Eight s and d bosons between the U(5) and O(6) limits: the lowest L = 0 level

In the interacting boson model of a nucleus, eight bosons occupy one s and five d states. With n_d the number of d bosons, d̃_m = (−1)^m d_(−m) and T_k = [d† × d̃] coupled to rank k,
H = 15 n_d − Q·Q + 2 T₄·T₄, Q = d†s + s†d̃,
in units of the quadrupole strength. Bound E, the lowest energy with angular momentum L = 0.

After allowing for any numerical error, bounds are rounded outwards (lower ones down, upper ones up), and gaps come from the printed numbers. In the pair matrices, diagonal elements are rounded down, and the others away from zero.

Q is a generator of O(6), and Q·Q = σ(σ + 4) − τ(τ + 3) in the labels of O(6) and O(5). Also T₄·T₄ = 18n_d(n_d + 5)/35 − [3τ(τ + 3) + L(L + 1)]/14. So at L = 0, H = f − σ(σ + 4), with f = (141/7) n_d + (36/35) n_d² + (4/7) τ(τ + 3), and E is at least the sum of the parts' minima. This L allows τ = 0, 3, 6 with n_d = τ, τ + 2, …, and f is least at n_d = 0, τ = 0. With σ ≤ 8, E ≥ 0 − 96 ≥ −96.00. The two parts both conserve τ, and together are tridiagonal in n_d, since σ(σ + 4) = 8·12 − P†P with P = d̃·d̃ − s². At τ = 0 the diagonal is (−40, −11.6, 1436/35, 4126/35, 7664/35) and the off-diagonal −(√560, √840, √648, √176), with no eigenvalue below −55.89. Next, τ = 3 has none below −2.40 and τ = 6 none below 94.07. So E ≥ −55.89, which is sharp up to rounding, as these matrices are all of H.

H is also a sum over 28 pairs, once one-body terms are shared among 7 partners. On the pair states (s², d²) of spin 0, (sd, d²) of spin 2 and d² of spin 4, the pair Hamiltonian, rounded so that its lowest eigenvalues can only fall, is [−1.4286, −4.4722; −4.4722, 12.2285], [−0.2, 0; 0, 7.0857] and 5.0857, with lowest eigenvalues ≥ −2.7628, −0.2 and 5.0857. So E ≥ 28·(−2.7628) ≥ −77.36. Fixing ⟨L·L⟩ = 0 gives −65.01. That optimum is no state, since its unrounded moments give ⟨|d†s − s†d̃|²⟩ ≈ −8.6 and ⟨T₃·T₃⟩ ≈ −1.8.

Squares of one-body operators can't be negative, so they can be subtracted from H first, as can any multiple of L·L, which vanishes in this sector. The best choice, rounded, is O₁†·O₁ + 5.338 T₃·T₃ + 0.391 L·L, with O₁ = −0.184 d†s + 0.544 s†d̃. The pair matrices become [−1.477, −4.0245; −4.0245, 28.9769], [−1.999, 0; 0, −1.9992] and −2, with lowest eigenvalues ≥ −1.9999, −1.9992 and −2. So E ≥ 28·(−2) ≥ −56.00. Unrounded, the bound is −56.00. Reoptimized, it falls to −57.81 without the squares of rank 2 and −56.75 without T₃·T₃, while any other one kind can be left out to these digits.

The lowest L = 0 states of the three symmetry limits, and diagonalization (105 states), give upper bounds. The relaxations' moments are uncertified.
source | bound on E | ⟨n_d⟩ | ⟨n_d²⟩ | ⟨Q·Q⟩ | ⟨T₄·T₄⟩
U(5) vibrator | ≤ −39.99 | 0 | 0 | 40.00 | 0
O(6) γ-soft rotor | ≤ −20.93 | 3.11 | 12.06 | 96.00 | 14.20
SU(3) rotor | ≤ 45.23 | 4.98 | 26.80 | 78.67 | 24.62
diagonalization | ≤ −55.88 | 0.72 | 1.69 | 72.18 | 2.73
with squares (30 ms) | ≥ −56.00 | 0.72 | 1.82 | 72.30 | 2.78
pairs and L·L (20 ms) | ≥ −65.01 | 0.61 | 4.86 | 83.79 | 4.84
So −55.89 ≤ E ≤ −55.88, with the lower bound from the tridiagonal matrices. Relative to the quadrupole energy 72.18, the gaps are 56% for the separate Casimirs, 13% for pairs with ⟨L·L⟩ fixed and 0.17% with squares.

Two lower bounds and the upper bound, for even L up to 8:
L | tridiagonal | with squares | E ≤
0 | −55.89 | −56.00 | −55.88
2 | −43.96 | −52.51 | −43.95
4 | −28.04 | −42.63 | −28.03
6 | −8.40 | −27.09 | −8.39
8 | 14.84 | −5.90 | 14.85
E(2) − E(0) lies between 11.92 and 11.94, and the ratio [E(4) − E(0)]/[E(2) − E(0)] between 2.33 and 2.34, which excludes a harmonic vibrator's 2 and a rigid rotor's 10/3.